Ground state of a quantum graph with one independent loop and ten Dirichlet ends

The wires are AB, AC, BD, CE, DG, DN, EF, FH, FI, GJ, IL, JK, KM, MN, AO, BO, CO, EO, GO, IO, JO, KO, MO, NO of length 1. On each, the Hamiltonian is −d²/dx². At an end marked O, ψ = 0. At the vertices A to N, ψ is continuous and its outgoing slopes add up to zero. Bound the lowest level λ₁.

Bounds are rounded outwards (lower ones down, upper ones up), and the tabulated energies are rounded up. Gaps come from the printed bounds.

The total length is 24, and cutting FH or IL would isolate a part from O, so rearrangement onto an interval with one free end gives λ₁ ≥ π²/2304 ≥ 0.00428.

The torsion function w solves −w″ = 1. Its vertex values, named after the vertices, obey Σ(own − neighbour's)/ℓ = Σℓ/2, summed over a vertex's wires, of lengths ℓ:

6A − 2B − 2C = 3
−2A + 6B − 2D = 3
−2A + 6C − 2E = 3
−2B + 6D − 2G − 2N = 3
−2C + 6E − 2F = 3
−2E + 6F − 2H − 2I = 3
−2D + 6G − 2J = 3
−2F + 2H = 1
−2F + 6I − 2L = 3
−2G + 6J − 2K = 3
−2J + 6K − 2M = 3
−2I + 2L = 1
−2K + 6M − 2N = 3
−2D − 2M + 6N = 3

So (A, B, C, D, E, F, G, H, I, J, K, L, M, N) = (336, 360, 357, 453, 444, 684, 354, 781, 536, 318, 309, 633, 318, 354)/194.

wire | ℓ | w, with x from the first end | maximum | ∫w | ∫w²
AB | 1 | 168/97 + 121x/194 − x²/2 | 1.926 at x = 121/194 | 1.87715 | 3.5263
AC | 1 | 168/97 + 59x/97 − x²/2 | 1.917 at x = 59/97 | 1.86942 | 3.4971
BD | 1 | 180/97 + 95x/97 − x²/2 | 2.335 at x = 95/97 | 2.17869 | 4.7672
CE | 1 | 357/194 + 92x/97 − x²/2 | 2.290 at x = 92/97 | 2.14777 | 4.6310
DG | 1 | 453/194 − x/97 − x²/2 | 2.335 at D | 2.16323 | 4.7027
DN | 1 | 453/194 − x/97 − x²/2 | 2.335 at D | 2.16323 | 4.7027
EF | 1 | 222/97 + 337x/194 − x²/2 | 3.526 at F | 2.99055 | 9.0723
FH | 1 | 342/97 + x − x²/2 | 4.026 at H | 3.85911 | 14.9149
FI | 1 | 342/97 − 51x/194 − x²/2 | 3.526 at F | 3.22766 | 10.4677
GJ | 1 | 177/97 + 61x/194 − x²/2 | 1.874 at x = 61/194 | 1.81529 | 3.2995
IL | 1 | 268/97 + x − x²/2 | 3.263 at L | 3.09622 | 9.6088
JK | 1 | 159/97 + 44x/97 − x²/2 | 1.742 at x = 44/97 | 1.69931 | 2.8892
KM | 1 | 309/194 + 53x/97 − x²/2 | 1.742 at x = 53/97 | 1.69931 | 2.8892
MN | 1 | 159/97 + 133x/194 − x²/2 | 1.874 at x = 133/194 | 1.81529 | 3.2995
AO | 1 | 168/97 − 239x/194 − x²/2 | 1.732 at A | 0.94931 | 1.1526
BO | 1 | 180/97 − 263x/194 − x²/2 | 1.856 at B | 1.01117 | 1.3108
CO | 1 | 357/194 − 130x/97 − x²/2 | 1.840 at C | 1.00344 | 1.2905
EO | 1 | 222/97 − 347x/194 − x²/2 | 2.289 at E | 1.22766 | 1.9450
GO | 1 | 177/97 − 257x/194 − x²/2 | 1.825 at G | 0.99570 | 1.2703
IO | 1 | 268/97 − 439x/194 − x²/2 | 2.763 at I | 1.46478 | 2.7831
JO | 1 | 159/97 − 221x/194 − x²/2 | 1.639 at J | 0.90292 | 1.0406
KO | 1 | 309/194 − 106x/97 − x²/2 | 1.593 at K | 0.87973 | 0.9867
MO | 1 | 159/97 − 221x/194 − x²/2 | 1.639 at M | 0.90292 | 1.0406
NO | 1 | 177/97 − 257x/194 − x²/2 | 1.825 at N | 0.99570 | 1.2703

For a positive function, the least value of −w″/w is a lower bound (Barta), so λ₁ ≥ 1/max w ≥ 0.2483. As a trial state, w gives λ₁ ≤ ∫w/∫w² ≈ 42.936/96.359, at most 0.4456.

Grounding one more vertex (ψ = 0 there) gives a lowest level of at most λ₂. The new torsion function peaks at 23/6 for A, 3.947 for B, 7/2 for C, 3.988 for D, 5/2 for E, 2.300 for F, 4.012 for G, 2.316 for H, 51/22 for I, 4.020 for J, 4.022 for K, 3.179 for L, 4.020 for M and 4.012 for N. With F grounded it has A = 1398/911, B = 1620/911, C = 2415/1822, D = 4191/1822, E = 858/911, G = 1650/911, H = 1/2, I = 1, J = 1488/911, K = 2895/1822, L = 3/2, M = 1488/911, N = 1650/911 and peaks on DG and on DN, so Barta gives λ₂ ≥ 0.434.

The energy of w is 42.936/96.359 ≈ 0.44558, and its variance is 24/96.359 − 0.44558² ≈ 0.05053. Temple's inequality needs λ₂ above that energy, so 0.434 is of no use with w. Each further step solves −v″ = w and replaces w by v. The table gives its energy and variance, and Temple's bound both with λ₂ ≥ 0.434 and with λ₂ ≥ 0.594, which an exact count of levels proves.

step | upper | variance | lower, with 0.434 | with 0.594 | smaller gap/upper | time so far
1 | 0.4456 | 0.05053 | no bound | 0.1051 | 76% | <1 ms
2 | 0.39051 | 0.00857 | 0.1934 | 0.3483 | 11% | 4 ms
3 | 0.3661 | 0.00352 | 0.3142 | 0.3506 | 4.2% | 7 ms
4 | 0.35635 | 0.00132 | 0.3393 | 0.3507 | 1.6% | 10 ms

With the bound on λ₂ at 1.67 times the last energy, this converges slowly. On a wire of length ℓ, a solution of energy k² is fixed by its end values, which allows an exact count. The number of levels below k² is Σ⌊kℓ/π⌋ plus the number of negative Gaussian pivots of the vertex matrix with diagonal Σ cot kℓ and off-diagonals −1/sin kℓ.

Here every kℓ is below π, so only the pivots count.

k | pivots, A to N | count
0.5923 | 4.46, 3.74, 3.60, 3.57, 3.56, 3.56, 3.56, 0.584, 2.16, 3.56, 3.56, 0.0019, 3.54, 0.016 | 0
0.5924 | 4.46, 3.74, 3.60, 3.57, 3.56, 3.56, 3.56, 0.584, 2.16, 3.55, 3.56, 0.00097, 3.52, −2.12 | 1

The count alone gives 0.35081 ≤ λ₁ ≤ 0.35094.